Where Temple's bound loses for ¹Σ⁺, ³Σ⁺ and ³Π in CH₃⁷⁺ (line with spacings R, 2R/3 and R, R = 1 bohr)

Two electrons move in the continuum around fixed nuclei: H(1), C, H(2) and H(3) lie on a line in that order, with spacings R, 2R/3 and R, where R = 1. In atomic units Ĥ = h₁ + h₂ + 1/r₁₂, with h = −∇²/2 − 1/r_H(1) − 6/r_C − 1/r_H(2) − 1/r_H(3). Energies omit the nuclear repulsion, 6/0.667 + 1/1 + 6/1 + 1/1.667 + 6/1.667 + 1/2.667 ≈ 20.57. The point group is C∞v, of whose rotations about the z axis only multiples of 45° are used to sort the states. In each of the sectors ¹Σ⁺ (totally symmetric), ³Σ⁺ and ³Π (transforming like x), the levels are E₀ ≤ E₁ ≤ …, with each multiplet counted once. How is a trial function's residual spread over kinetic energy, and what does weighting it gain?

Bounds are rounded outwards (lower ones and ρ down, upper ones up), and gaps and percentages come from the printed numbers. Gaps, w and w·m are rounded up, and shares of ‖r‖² down.

Certified lower bounds on the levels of h include −21.110 (1σ), −8.091 (2σ), −7.148 (3σ), −7.044 (1π), −4.683 (4σ), −4.090 (2π) and −3.603 (3π). Their sums bound the levels of Ĥ, as the repulsion is positive. Bazley's projection, 1/r₁₂ ≥ (Q r₁₂ Q)⁻¹ with Q spanned by the pairs of 43 orbitals, restores part of it:

sector | some low configurations without repulsion | Bazley's E₀ ≥ | Bazley's E₁ ≥
¹Σ⁺ | (1σ)² −42.220, 1σ 2σ −29.201, 1σ 3σ −28.258 | −38.908 | −27.696
³Σ⁺ | 1σ 2σ −29.201, 1σ 3σ −28.258, 1σ 4σ −25.793 | −27.859 | −27.085
³Π | 1σ 1π −28.154, 1σ 2π −25.200, 1σ 3π −24.713 | −26.783 | −24.412

For a normalized ψ of K symmetrized correlated Gaussians, λ = ⟨Ĥ⟩ is an upper bound and r = (Ĥ − λ)ψ is the residual. If λ < ρ ≤ E₁, then (Ĥ − E₀)(Ĥ − ρ) ≥ 0, which gives Temple's E₀ ≥ λ − ‖r‖²/(ρ − λ). Even with half its kinetic energy, h is certified to stay above −42. So with T the electrons' kinetic energy and any s > 0, Ĥ + c ≥ (T + s)/2 for c = 84 + s/2. Dividing the product by Ĥ + c discounts the residual's short wavelengths, and gives the weighted bound E₀ ≥ λ − μ(ρ + c)/(ρ − λ) for a certified μ ≥ 2⟨r|(T + s)⁻¹|r⟩. Both norms are rounded up far enough to cover the rounding of λ.

Both norms come from m(t) = ⟨r|exp(−tT)|r⟩, in which kinetic energies above about 1/t are damped: ‖r‖² = m(0), and μ must be at least 2∫exp(−st)m(t)dt over t > 0. That integrand is convex, so trapezoids overestimate it, and any μ ≥ Σ w·m will do. The weight w is exp(−st) times the lengths of the intervals beside t, with 2/s for the unbounded one. Each sector's first table has m for several bases, and that sum for the largest, all rounded up. Its second compares some smaller bases' gaps with their error, estimated by the height δ of their λ above the best one.

¹Σ⁺ has ρ = −27.696, s = 20 and c = 94:

t | m, K = 8 | m, K = 32 | m, K = 128 | w | w·m
0 | 146 | 38.1 | 6.76 | 5.00×10⁻⁸ | 3.38×10⁻⁷
5×10⁻⁸ | not computed | not computed | 1.21 | 2.00×10⁻⁷ | 2.42×10⁻⁷
2×10⁻⁷ | not computed | not computed | 0.255 | 9.50×10⁻⁷ | 2.43×10⁻⁷
1×10⁻⁶ | not computed | 10.8 | 0.0525 | 4.80×10⁻⁶ | 2.52×10⁻⁷
5×10⁻⁶ | not computed | 3.03 | 0.0151 | 1.90×10⁻⁵ | 2.87×10⁻⁷
2×10⁻⁵ | 36.8 | 1.09 | 0.00508 | 9.50×10⁻⁵ | 4.83×10⁻⁷
0.0001 | 12.3 | 0.301 | 0.00146 | 0.000480 | 7.01×10⁻⁷
0.0005 | 4.45 | 0.0738 | 0.000359 | 0.00189 | 6.79×10⁻⁷
0.002 | 1.64 | 0.0227 | 9.98×10⁻⁵ | 0.00913 | 9.12×10⁻⁷
0.01 | 0.360 | 0.00446 | 2.03×10⁻⁵ | 0.0393 | 7.98×10⁻⁷
0.05 | 0.0576 | 0.000506 | 2.55×10⁻⁶ | 0.0516 | 1.32×10⁻⁷

The sum is at most 5.07×10⁻⁶. With μ = 5.07×10⁻⁶ and λ = −38.6169577 the gap is 5.07×10⁻⁶·66.304/10.9209577 ≤ 0.0000308, against Temple's 6.76/10.9209577 ≤ 0.619. So E₀ ∈ [−38.6169885, −38.6169577].

K | λ | δ | ‖r‖² | μ | Temple gap/δ | weighted gap/δ
2 | −37.854 | 0.763 | 632 | 1.64 | 82 | 14
4 | −38.424 | 0.193 | 433 | 0.437 | 209 | 14
8 | −38.591 | 0.0260 | 146 | 0.0529 | 515 | 12
16 | −38.6127 | 0.00426 | 96.1 | 0.00966 | 2066 | 14
32 | −38.61659 | 0.000368 | 38.1 | 0.000943 | 9480 | 16

³Σ⁺ has ρ = −27.085, s = 20 and c = 94:

t | m, K = 16 | m, K = 64 | m, K = 256 | w | w·m
0 | 107 | 24.2 | 5.31 | 2.00×10⁻⁷ | 1.07×10⁻⁶
2×10⁻⁷ | not computed | not computed | 0.436 | 1.00×10⁻⁶ | 4.36×10⁻⁷
1×10⁻⁶ | not computed | not computed | 0.0867 | 4.80×10⁻⁶ | 4.17×10⁻⁷
5×10⁻⁶ | not computed | 3.30 | 0.0298 | 1.90×10⁻⁵ | 5.67×10⁻⁷
2×10⁻⁵ | 36.5 | 1.20 | 0.0121 | 9.50×10⁻⁵ | 1.15×10⁻⁶
0.0001 | 10.7 | 0.367 | 0.00408 | 0.000480 | 1.96×10⁻⁶
0.0005 | 3.71 | 0.110 | 0.00137 | 0.00189 | 2.59×10⁻⁶
0.002 | 1.42 | 0.0367 | 0.000475 | 0.00913 | 4.34×10⁻⁶
0.01 | 0.377 | 0.00820 | 9.97×10⁻⁵ | 0.0393 | 3.92×10⁻⁶
0.05 | 0.0675 | 0.000947 | 9.61×10⁻⁶ | 0.0516 | 4.96×10⁻⁷

The sum is at most 1.70×10⁻⁵. With μ = 1.71×10⁻⁵ and λ = −27.83872 the gap is 1.71×10⁻⁵·66.915/0.75372 ≤ 0.00152, against Temple's 5.31/0.75372 ≤ 7.05. So E₀ ∈ [−27.84024, −27.83872].

K | λ | δ | ‖r‖² | μ | Temple gap/δ | weighted gap/δ
4 | −27.394 | 0.445 | 278 | 0.409 | 2022 | 199
8 | −27.690 | 0.149 | 186 | 0.209 | 2063 | 155
16 | −27.806 | 0.0327 | 107 | 0.0491 | 4538 | 139

³Π has ρ = −24.412, s = 20 and c = 94 (its Gaussians also reach ³Φ, which Bazley's bound puts above −23.100):

t | m, K = 16 | m, K = 64 | m, K = 256 | w | w·m
0 | 62.5 | 12.4 | 5.53 | 2.00×10⁻⁷ | 1.11×10⁻⁶
2×10⁻⁷ | not computed | not computed | 0.577 | 1.00×10⁻⁶ | 5.77×10⁻⁷
1×10⁻⁶ | not computed | 1.55 | 0.111 | 4.80×10⁻⁶ | 5.33×10⁻⁷
5×10⁻⁶ | not computed | 0.508 | 0.0304 | 1.90×10⁻⁵ | 5.78×10⁻⁷
2×10⁻⁵ | 10.4 | 0.207 | 0.0119 | 9.50×10⁻⁵ | 1.14×10⁻⁶
0.0001 | 3.16 | 0.0655 | 0.00441 | 0.000480 | 2.12×10⁻⁶
0.0005 | 1.07 | 0.0226 | 0.00148 | 0.00189 | 2.80×10⁻⁶
0.002 | 0.405 | 0.00795 | 0.000542 | 0.00913 | 4.95×10⁻⁶
0.01 | 0.0842 | 0.00204 | 0.000144 | 0.0393 | 5.66×10⁻⁶
0.05 | 0.0135 | 0.000283 | 2.17×10⁻⁵ | 0.0516 | 1.12×10⁻⁶

The sum is at most 2.06×10⁻⁵. With μ = 2.06×10⁻⁵ and λ = −26.762486 the gap is 2.06×10⁻⁵·69.588/2.350486 ≤ 0.000610, against Temple's 5.53/2.350486 ≤ 2.36. So E₀ ∈ [−26.763096, −26.762486].

K | λ | δ | ‖r‖² | μ | Temple gap/δ | weighted gap/δ
2 | −26.006 | 0.756 | 363 | 1.25 | 301 | 72
4 | −26.569 | 0.193 | 262 | 0.346 | 629 | 58
8 | −26.725 | 0.0375 | 139 | 0.0589 | 1603 | 47

At most 2.72 m(t) of ‖r‖² can lie at kinetic energies T < 1/t, so the rest lies higher. That share is shown for the largest basis, using a lower bound on its ‖r‖². The table also gives the factors by which the error and the two norms fall as K grows, and the enclosure's width relative to the ionization energy (the ion's ground energy, from a separate trial function, less this level's upper bound: −21.105 + 38.616 = 17.511 for ¹Σ⁺, −21.105 + 27.838 = 6.733 for ³Σ⁺, −21.105 + 26.762 = 5.657 for ³Π).

sector | share of ‖r‖² | K | δ falls by | μ by | ‖r‖² by | width | seconds for the largest basis
¹Σ⁺ | 1 − 2.72·0.255/6.75 ≥ 89% at T > 5000000 | 8 → 32 | 71 | 56 | 3.8 | 0.00018% | 14
³Σ⁺ | 1 − 2.72·0.436/5.29 ≥ 77% at T > 5000000 | 4 → 16 | 14 | 8.3 | 2.6 | 0.023% | 52
³Π | 1 − 2.72·0.577/5.50 ≥ 71% at T > 5000000 | 2 → 8 | 20 | 21 | 2.6 | 0.011% | 100